H₄³⁺ as an irregular planar cluster, lowest π state: a two-sided bound from Temple's inequality, with the next level bounded by Sturmians

An electron moves around these fixed nuclei, with positions (x, y, z) in bohr:
  1: charge 1 at (−2.3, −0.2, 0)
  2: charge 1 at (0.4, −1.4, 0)
  3: charge 1 at (−0.2, 1.3, 0)
  4: charge 1 at (2.1, 0.2, 0)
E is the lowest level that is odd in z. In atomic units, without the constant repulsion between the nuclei, H = −∇²/2 + V, where V is the sum over the nuclei of −(charge)/(distance from the nucleus). The lowest such state is χ = z times a positive function, as it has no nodes beyond those that its symmetry forces. Since ∇²χ = 0, ∇²(χf) = χΔf, where Δf = ∇²f + 2∇χ·∇f/χ.
A variational calculation with many Gaussians gives E ≈ −1.0474 (computed). It guides the search, but the proof does not rely on it. The task is to bound E from both sides, without a basis set. Proved bounds are rounded outwards at each step, and the window comes from the printed bounds.

Let E₁ be the next level among states that are odd in z, as the lowest one is. On these states (H − E)(H − E₁) ≥ 0, as no level lies between. For a trial state with mean ⟨H⟩ < E₁ and variance σ² = ⟨H²⟩ − ⟨H⟩², that gives
  ⟨H⟩ − σ²/(E₁ − ⟨H⟩) ≤ E ≤ ⟨H⟩ (Temple's inequality).
E₁ may be replaced by a proved lower bound that is still above ⟨H⟩, but not by a variational estimate, which is too high. So first bound E₁ from below.

Let T = (k² − ∇²)/2. By the Birman–Schwinger principle, H has as many levels below −k²/2 as −kT⁻¹V has eigenvalues above k. For one nucleus of charge Z, that operator's eigenvalues are Z/n, and its eigenfunctions are the Sturmians of shell n, which are hydrogen-like orbitals that all have the exponent k. Keep the shells n ≤ N on each nucleus, and raise its other eigenvalues to Z/(N + 1). In the inner product ⟨f|T|g⟩, that gives
  −kT⁻¹V ≤ C + F,
where the number C is the sum of Z/(N + 1) over the nuclei, and F is the sum of Z(1/n − 1/(N + 1)) times the projection on each shell that is kept. F has finite rank, so its eigenvalues are those of a small matrix of the Sturmians' overlaps. These are polynomials times exponentials, such as (1 + kR) exp(−kR) for two 1s Sturmians a distance R apart. If C plus F's second largest eigenvalue on these states is at most k, then E₁ ≥ −k²/2. Here are the smallest such k, rounded up, as shells are added:
  N | size of the matrix | C | k | F's two largest eigenvalues | −k²/2, rounded down
  2 | 4 | 1.333 | 1.5 | 0.253, 0.165 | −1.125
  3 | 16 | 1.000 | 1.31 | 0.521, 0.306 | −0.859
At k = 1.31, the condition was verified in interval arithmetic, which proves E₁ ≥ −0.859.

Terms that are alike share a coefficient, and are written as sums:
  Σ is over all the nuclei
  Σ_B is over nucleus 2
  Σ_C is over nucleus 3
  Σ_D is over nucleus 4
  Σ_K is over the pair (2, 4), 2.3 apart
  Σ_L is over the pair (3, 4), 2.5 apart
  Σ_N is over the pair (2, 3), 2.8 apart
  Σ_O is over the pair (1, 2), 3.0 apart
  Σ_T is over the triple (2, 3, 4)
  Σ_U is over the triple (1, 2, 3)
Inside a sum, a, b and d are the electron's distances from the first, second and third nucleus. So |∇a| = 1 and Δa = 4/a, and c = ∇a·∇b is the cosine of the angle between the directions to the two nuclei. Also r² = x² + y² + z².

Now take ψ = χP, with P a combination of Slater-like functions, so that Hψ = χ(VP − ΔP/2). The variance is the mean square of Hψ/ψ − ⟨H⟩, the deviation of the local energy. The tables of regions show where that is large, but do not steer the search. Each round scans a fixed list of functions, with exponents and constants sized from the variational calculation, skipping any that are nearly combinations of those in use. Of the candidates that do not raise ⟨H⟩ too far, it keeps the one that gives the least σ². The others shown are sampled afterwards, favouring a low σ² or ⟨H⟩ but leaving out near-ties with the one kept. These rounds are only computed, and the last state is then treated rigorously.

Using the computed E, draw an exponent at random near 0.9√(−2E), and round it. Start with equal orbitals on all the nuclei, P = Σ(exp(−1.3a)).
Then ⟨H⟩ ≈ −0.979 and σ² ≈ 0.15. Temple's correction is about 0.15/0.12 ≈ 1.3.

Round 1. The variance comes from these regions:
  region | probability | share of σ² | mean deviation there
  within 1 of nucleus 1 | 2% | 23% | 1.0
  within 1 of nucleus 2 | 2% | 15% | 0.7
  within 1 of nucleus 3 | 3% | 15% | 0.7
  within 1 of nucleus 4 | 2% | 18% | 0.8
  in between | 81% | 28% | −0.08
  over 3 from every nucleus | 10% | 1% | −0.11
Some of the candidates have these Laplacians:
  f = Σ_O(exp(−1.3b)/(2 + a)), Δf = Σ_O((−5.2/(b(2 + a)) + 1.69/(2 + a) − 4/(a(2 + a)²) + 2.6c/(2 + a)² + 2/(2 + a)³) exp(−1.3b)).
  f = exp(−1.3√(10 + r²)), Δf = (1.69r²/(10 + r²) + 1.3r²/((10 + r²)√(10 + r²)) − 6.5/√(10 + r²)) exp(−1.3√(10 + r²)).
  f = Σ_B(exp(−1.3a)/(5 + a)), Δf = Σ_B((−5.2/(a(5 + a)) + 1.69/(5 + a) − 4/(a(5 + a)²) + 2.6/(5 + a)² + 2/(5 + a)³) exp(−1.3a)).
  f = Σ_K(exp(−1.3a)/(2 + b)), Δf = Σ_K((−5.2/(a(2 + b)) + 1.69/(2 + b) − 4/(b(2 + b)²) + 2.6c/(2 + b)² + 2/(2 + b)³) exp(−1.3a)).
With the coefficients that minimize σ² for each of the 90 candidates, the results include:
  function | its coefficient | ⟨H⟩ | σ²
  Σ_O(exp(−1.3b)/(2 + a)) | no gain (meaning under about 1%)
  exp(−1.3√(10 + r²)) | 70 | −1.033 | 0.0109
  Σ_B(exp(−1.3a)/(5 + a)) | −1.0 | −0.977 | 0.146
  Σ_K(exp(−1.3a)/(2 + b)) | no gain
Keep exp(−1.3√(10 + r²)). Rounded, P = Σ(exp(−1.3a)) + 70 exp(−1.3√(10 + r²)).
Then ⟨H⟩ ≈ −1.033 and σ² ≈ 0.011. Temple's correction is about 0.011/0.17 ≈ 0.065.

Round 2. The variance comes from these regions:
  region | probability | share of σ² | mean deviation there
  within 1 of nucleus 1 | 1% | 6% | 0.13
  within 1 of nucleus 2 | 1% | 4% | −0.13
  within 1 of nucleus 3 | 1% | 4% | −0.15
  within 1 of nucleus 4 | 1% | 5% | −0.02
  in between | 76% | 63% | −0.02
  over 3 from every nucleus | 20% | 18% | 0.10
Some of the candidates have these Laplacians:
  f = Σ_D(a² exp(−2a)), Δf = Σ_D((10 − 16a + 4a²) exp(−2a)).
  f = Σ_O((b² − a²) exp(−2b)), Δf = Σ_O((8a²/b − 16b − 4a² + 8ac + 4b²) exp(−2b)).
  f = exp(−2√(5 + r²)), Δf = (4r²/(5 + r²) + 2r²/((5 + r²)√(5 + r²)) − 10/√(5 + r²)) exp(−2√(5 + r²)).
  f = Σ_N(ab exp(−0.65a − 0.65b)), Δf = Σ_N((4a/b + 4b/a − 1.3a(3 + c) − 1.3b(3 + c) + 2c + 0.845ab(1 + c)) exp(−0.65a − 0.65b)).
With the coefficients that minimize σ² for each of the 89 candidates, the results include:
  function | its coefficient | ⟨H⟩ | σ²
  Σ_D(a² exp(−2a)) | 0.54 | −1.0337 | 0.0105
  Σ_O((b² − a²) exp(−2b)) | no gain
  Σ_T(exp(−0.44a − 0.44b − 0.44d)) | 13 | −1.0409 | 0.00424
  exp(−2√(5 + r²)) | 71 | −1.0437 | 0.00502
  Σ_N(ab exp(−0.65a − 0.65b)) | −1.2 | −1.0423 | 0.00622
Keep Σ_T(exp(−0.44a − 0.44b − 0.44d)). Rounded, P = Σ(exp(−1.3a)) + 60 exp(−1.3√(10 + r²)) + 13 Σ_T(exp(−0.44a − 0.44b − 0.44d)).
Then ⟨H⟩ ≈ −1.041 and σ² ≈ 0.0043. Temple's correction is about 0.0043/0.18 ≈ 0.024.

Round 3. The variance comes from these regions:
  region | probability | share of σ² | mean deviation there
  within 1 of nucleus 1 | under 0.5% | 6% | −0.03
  within 1 of nucleus 2 | 2% | 2% | −0.03
  within 1 of nucleus 3 | 1% | 3% | −0.06
  within 1 of nucleus 4 | 1% | 6% | 0.11
  in between | 80% | 70% | −0.01
  over 3 from every nucleus | 16% | 13% | 0.06
Some of the candidates have these Laplacians:
  f = Σ_L(exp(−1.3b)/(2 + a)), Δf = Σ_L((−5.2/(b(2 + a)) + 1.69/(2 + a) − 4/(a(2 + a)²) + 2.6c/(2 + a)² + 2/(2 + a)³) exp(−1.3b)).
  f = Σ_C(exp(−1.3a)/(2 + a)), Δf = Σ_C((−5.2/(a(2 + a)) + 1.69/(2 + a) − 4/(a(2 + a)²) + 2.6/(2 + a)² + 2/(2 + a)³) exp(−1.3a)).
  f = Σ_B(a exp(−2a)), Δf = Σ_B((4/a − 12 + 4a) exp(−2a)).
  f = x exp(−1.3√(5 + r²))/(5 + r²), Δf = (−9.1x/((5 + r²)√(5 + r²)) − 14x/(5 + r²)² + 1.69r²x/(5 + r²)² + 6.5r²x/((5 + r²)²√(5 + r²)) + 8r²x/(5 + r²)³) exp(−1.3√(5 + r²)).
With the coefficients that minimize σ² for each of the 88 candidates, the results include:
  function | its coefficient | ⟨H⟩ | σ²
  Σ_L(exp(−1.3b)/(2 + a)) | −1.9 | −1.04164 | 0.00398
  Σ_U(exp(−0.44a − 0.44b − 0.44d)) | 15 | −1.04673 | 7.72×10⁻⁴
  Σ_C(exp(−1.3a)/(2 + a)) | 0.42 | −1.04096 | 0.00419
  Σ_B(a exp(−2a)) | 0.85 | −1.04124 | 0.00400
  x exp(−1.3√(5 + r²))/(5 + r²) | −80 | −1.04519 | 0.00206
Keep Σ_U(exp(−0.44a − 0.44b − 0.44d)). Rounded, P = Σ(exp(−1.3a)) + 50 exp(−1.3√(10 + r²)) + 17 Σ_T(exp(−0.44a − 0.44b − 0.44d)) + 15 Σ_U(exp(−0.44a − 0.44b − 0.44d)).
Then ⟨H⟩ ≈ −1.0467 and σ² ≈ 7.7×10⁻⁴. Temple's correction is about 7.7×10⁻⁴/0.19 ≈ 0.0041.

Round 4. The variance comes from these regions:
  region | probability | share of σ² | mean deviation there
  within 1 of nucleus 1 | 1% | 9% | 0.06
  within 1 of nucleus 2 | 1% | 4% | −0.001
  within 1 of nucleus 3 | 2% | 5% | −0.012
  within 1 of nucleus 4 | 1% | 4% | 0.02
  in between | 82% | 59% | −0.005
  over 3 from every nucleus | 13% | 19% | 0.030
Some of the candidates have these Laplacians:
  f = Σ_N(exp(−2a − 2b)), Δf = Σ_N((−8/a − 8/b + 8 + 8c) exp(−2a − 2b)).
  f = Σ_D(exp(−4a)), Δf = Σ_D((16 − 16/a) exp(−4a)).
  f = y² exp(−2√(5 + r²)), Δf = (2 + 4r²y²/(5 + r²) + 2r²y²/((5 + r²)√(5 + r²)) − 18y²/√(5 + r²)) exp(−2√(5 + r²)).
With the coefficients that minimize σ² for each of the 87 candidates, the results include:
  function | its coefficient | ⟨H⟩ | σ²
  Σ_N(exp(−2a − 2b)) | −47 | −1.04689 | 5.93×10⁻⁴
  Σ_D(exp(−4a)) | −0.20 | −1.04674 | 7.46×10⁻⁴
  Σ_C(exp(−1.3a)/(2 + a)) | 0.26 | −1.04674 | 7.62×10⁻⁴
  y² exp(−2√(5 + r²)) | 17 | −1.04699 | 4.69×10⁻⁴
Keep y² exp(−2√(5 + r²)). Rounded, P = Σ(exp(−1.3a)) + 50 exp(−1.3√(10 + r²)) + 20 Σ_T(exp(−0.44a − 0.44b − 0.44d)) + 18 Σ_U(exp(−0.44a − 0.44b − 0.44d)) + 17y² exp(−2√(5 + r²)).
Then ⟨H⟩ ≈ −1.0470 and σ² ≈ 4.7×10⁻⁴. Temple's correction is about 4.7×10⁻⁴/0.19 ≈ 0.0025.

Round 5. The variance comes from these regions:
  region | probability | share of σ² | mean deviation there
  within 1 of nucleus 1 | 1% | 8% | 0.03
  within 1 of nucleus 2 | 1% | 6% | 0.013
  within 1 of nucleus 3 | 2% | 4% | 0.003
  within 1 of nucleus 4 | 1% | 3% | 0.002
  in between | 82% | 61% | −0.004
  over 3 from every nucleus | 13% | 18% | 0.022
Some of the candidates have these Laplacians:
  f = Σ_L(a² exp(−1.3b)), Δf = Σ_L((10 − 5.2a²/b + 1.69a² − 5.2ac) exp(−1.3b)).
  f = Σ_N(exp(−a − b)), Δf = Σ_N((−4/a − 4/b + 2 + 2c) exp(−a − b)).
  f = y² exp(−1.3√(10 + r²))/(10 + r²), Δf = (2/(10 + r²) − 11.7y²/((10 + r²)√(10 + r²)) − 18y²/(10 + r²)² + 1.69r²y²/(10 + r²)² + 6.5r²y²/((10 + r²)²√(10 + r²)) + 8r²y²/(10 + r²)³) exp(−1.3√(10 + r²)).
  f = r² exp(−1.3√(5 + r²)), Δf = (10 + 1.69r⁴/(5 + r²) + 1.3r⁴/((5 + r²)√(5 + r²)) − 11.7r²/√(5 + r²)) exp(−1.3√(5 + r²)).
With the coefficients that minimize σ² for each of the 86 candidates, the results include:
  function | its coefficient | ⟨H⟩ | σ²
  Σ_L(a² exp(−1.3b)) | no gain
  Σ_O(exp(−1.3b)/(2 + a)) | no gain
  Σ_B(a exp(−2a)) | no gain
  Σ_N(exp(−a − b)) | −5.7 | −1.04713 | 3.36×10⁻⁴
  y² exp(−1.3√(10 + r²))/(10 + r²) | −39 | −1.04702 | 4.33×10⁻⁴
  r² exp(−1.3√(5 + r²)) | −0.49 | −1.04715 | 3.67×10⁻⁴
  Σ_U(abd exp(−0.44a − 0.44b − 0.44d)) | −0.067 | −1.04715 | 3.56×10⁻⁴
Keep Σ_N(exp(−a − b)). Rounded, P = Σ(exp(−1.3a)) + 40 exp(−1.3√(10 + r²)) + 23 Σ_T(exp(−0.44a − 0.44b − 0.44d)) + 20 Σ_U(exp(−0.44a − 0.44b − 0.44d)) + 16y² exp(−2√(5 + r²)) − 6 Σ_N(exp(−a − b)).
Then ⟨H⟩ ≈ −1.0471 and σ² ≈ 3.4×10⁻⁴. Temple's correction is about 3.4×10⁻⁴/0.19 ≈ 0.0018.
One more round still finds a gain, but only five rounds were planned, so stop here.

For the last state kept, integration with interval arithmetic on boxes, with separate bounds at the nuclei and far away, gives −1.04731 ≤ ⟨H⟩ ≤ −1.04698 and σ² ≤ 3.48×10⁻⁴. Temple's correction is at most 3.48×10⁻⁴/0.187 ≤ 0.00187, which proves −1.04918 ≤ E ≤ −1.04698, a window of 0.0022.